Ground-state phase diagram of the hard-core lattice gas on the stretched diamond lattice

The infinite stretched diamond lattice has sites (0,0,0), (1,1,1), repeated with periods (2,2,0), (2,−2,0) and (2,0,2), with metric R² = x² + y² + 3z². Each site has an occupation n = 0 or 1, and H = Σ V nᵢnⱼ − Σ μ nᵢ, counting each pair once, with couplings labelled by symmetry class. No two particles may form a pair of class 1 or 2.

class | R² | example | pairs per site
1 | 5 | (0,0,0) to (1,1,1) | 2
2 | 8 | (0,0,0) to (2,2,0) | 2
3 | 13 | (0,0,0) to (−3,1,1) | 4
4 | 16 | (0,0,0) to (2,0,2), Δz = ±2 | 4

Bound the ground-state energy per site, E₀, for all real V₃, V₄ and μ.

With spatial averages θ = ⟨n⟩ and P = ⟨nᵢnⱼ⟩, the energy per site is E = −μθ + 4V₃P₃ + 4V₄P₄. An inequality that holds in every state of a small cluster can be averaged over all the cluster's symmetry images. That makes it a linear constraint on these moments in any configuration, periodic or not. Below, a, b, c, … are the values on a cluster's sites, in order, and brackets give the classes of their pairs.

On the triangle a (0,0,0), b (2,2,0), c (3,−1,1) [ab excluded; ac, bc in class 3], the integer N = a+b−c has ⟨N⟩ = θ and ⟨N²⟩ = 3θ − 4P₃, so N(N−1) ≥ 0 gives L₁ = θ − 2P₃ ≥ 0.
On the triangle a (2,−2,0), b (0,0,0), c (2,0,2) [ab excluded; ac, bc in 4], (a+b−c)(a+b−c−1) ≥ 0 gives L₂ = θ − 2P₄ ≥ 0.
On a (0,0,0), b (2,2,0), c (1,1,1), d (2,0,2), e (0,2,2) [ab, ac, bc, cd, ce, de excluded; ad, ae, bd, be in 4], N = a+b+c+d+e has ⟨N⟩ = 5θ and ⟨N²⟩ = 5θ + 8P₄, so (N−1)(N−2) ≥ 0 gives L₃ = 1 − 5θ + 4P₄ ≥ 0.
On a (0,0,0), b (−1,−1,1), c (1,1,1), d (2,0,2), e (0,2,2) [ab, ac, bc, cd, ce, de excluded; bd, be in 3; ad, ae in 4], N = a+b+c+d+e has ⟨N⟩ = 5θ and ⟨N²⟩ = 5θ + 4P₃ + 4P₄, so (N−1)(N−2) ≥ 0 gives L₄ = 1 − 5θ + 2P₃ + 2P₄ ≥ 0.
On a (0,0,0), b (−2,2,0), c (−1,−1,1), d (1,1,1), e (−2,0,2), f (0,2,2) [ab, ac, ad, cd, ce, df, ef excluded; bc, bd, cf, de in 3; ae, af, be, bf in 4], N = a+b+c+d+e+f has ⟨N⟩ = 6θ and ⟨N²⟩ = 6θ + 8P₃ + 8P₄, so (N−1)(N−2) ≥ 0 gives L₅ = 1 − 6θ + 4P₃ + 4P₄ ≥ 0.

These, with the obvious P₃ ≥ 0 and P₄ ≥ 0, enclose a polytope with 7 vertices. As E is linear, its least value at a vertex bounds E₀ from below.

vertex | k with Lₖ = 0 | θ | P₃ | P₄ | E
I | 1, 2 | 0 | 0 | 0 | 0
II | 2, 4, 5 | 1/4 | 0 | 1/8 | (2V₄ − μ)/4
III | 1, 2, 3, 4 | 1/3 | 1/6 | 1/6 | (2V₃ + 2V₄ − μ)/3
IV | 3, 4, 5 | 1/4 | 1/16 | 1/16 | (V₃ + V₄ − μ)/4
V | 1, 3 | 1/5 | 1/10 | 0 | (2V₃ − μ)/5
VI | 3, 5 | 1/5 | 1/20 | 0 | (V₃ − μ)/5
VII | 5 | 1/6 | 0 | 0 | −μ/6

Periodic structures realize these:
I: the empty lattice.
II: particles only where y ≡ 1 mod 4 (4-site cell, space group C222).
III: particles only where y ≡ 0 mod 3 (6-site cell, space group Fddd).
IV: particles only where 3x + z ≡ 0 mod 8 (8-site cell, space group P2/c).
V: particles only where 2x − y ≡ 0 mod 5 (10-site cell, space group I4₁/a).
VI: particles only where 2x + z ≡ 0 mod 5 (10-site cell, space group C2/c).
VII: particles only where 3x + z ≡ 0 mod 12 (12-site cell, space group P2/c).

As all 7 are realized, the bound is always exact. A realized vertex is a ground state wherever no adjacent vertex (in brackets) is lower:
I: 2V₄ ≥ μ (II), 2V₃ + 2V₄ ≥ μ (III), 2V₃ ≥ μ (V), μ ≤ 0 (VII).
II: μ ≥ 2V₄ (I), 8V₃ + 2V₄ ≥ μ (III), V₃ ≥ V₄ (IV), μ ≥ 6V₄ (VII).
III: μ ≥ 2V₃ + 2V₄ (I), μ ≥ 8V₃ + 2V₄ (II), μ ≥ 5V₃ + 5V₄ (IV), μ ≥ 2V₃ + 5V₄ (V).
IV: V₄ ≥ V₃ (II), 5V₃ + 5V₄ ≥ μ (III), μ ≥ V₃ + 5V₄ (VI).
V: μ ≥ 2V₃ (I), 2V₃ + 5V₄ ≥ μ (III), V₃ ≤ 0 (VI).
VI: V₃ + 5V₄ ≥ μ (IV), V₃ ≥ 0 (V), μ ≥ 6V₃ (VII).
VII: μ ≥ 0 (I), 6V₄ ≥ μ (II), 6V₃ ≥ μ (VI).

The last table starts from the box in which each moment has its own range, and admits the Lₖ by cluster size. It counts the region's vertices and those that a structure realizes. The searches whose results were kept took 0.02 s, with candidate clusters and inequalities already listed.

inequalities | vertices | realized | relative volume
none | 8 | 1 | 841
up to 3 sites | 5 | 1 | 70.1
up to 5 sites | 5 | 4 | 1.05
up to 6 sites | 7 | 7 | 1.00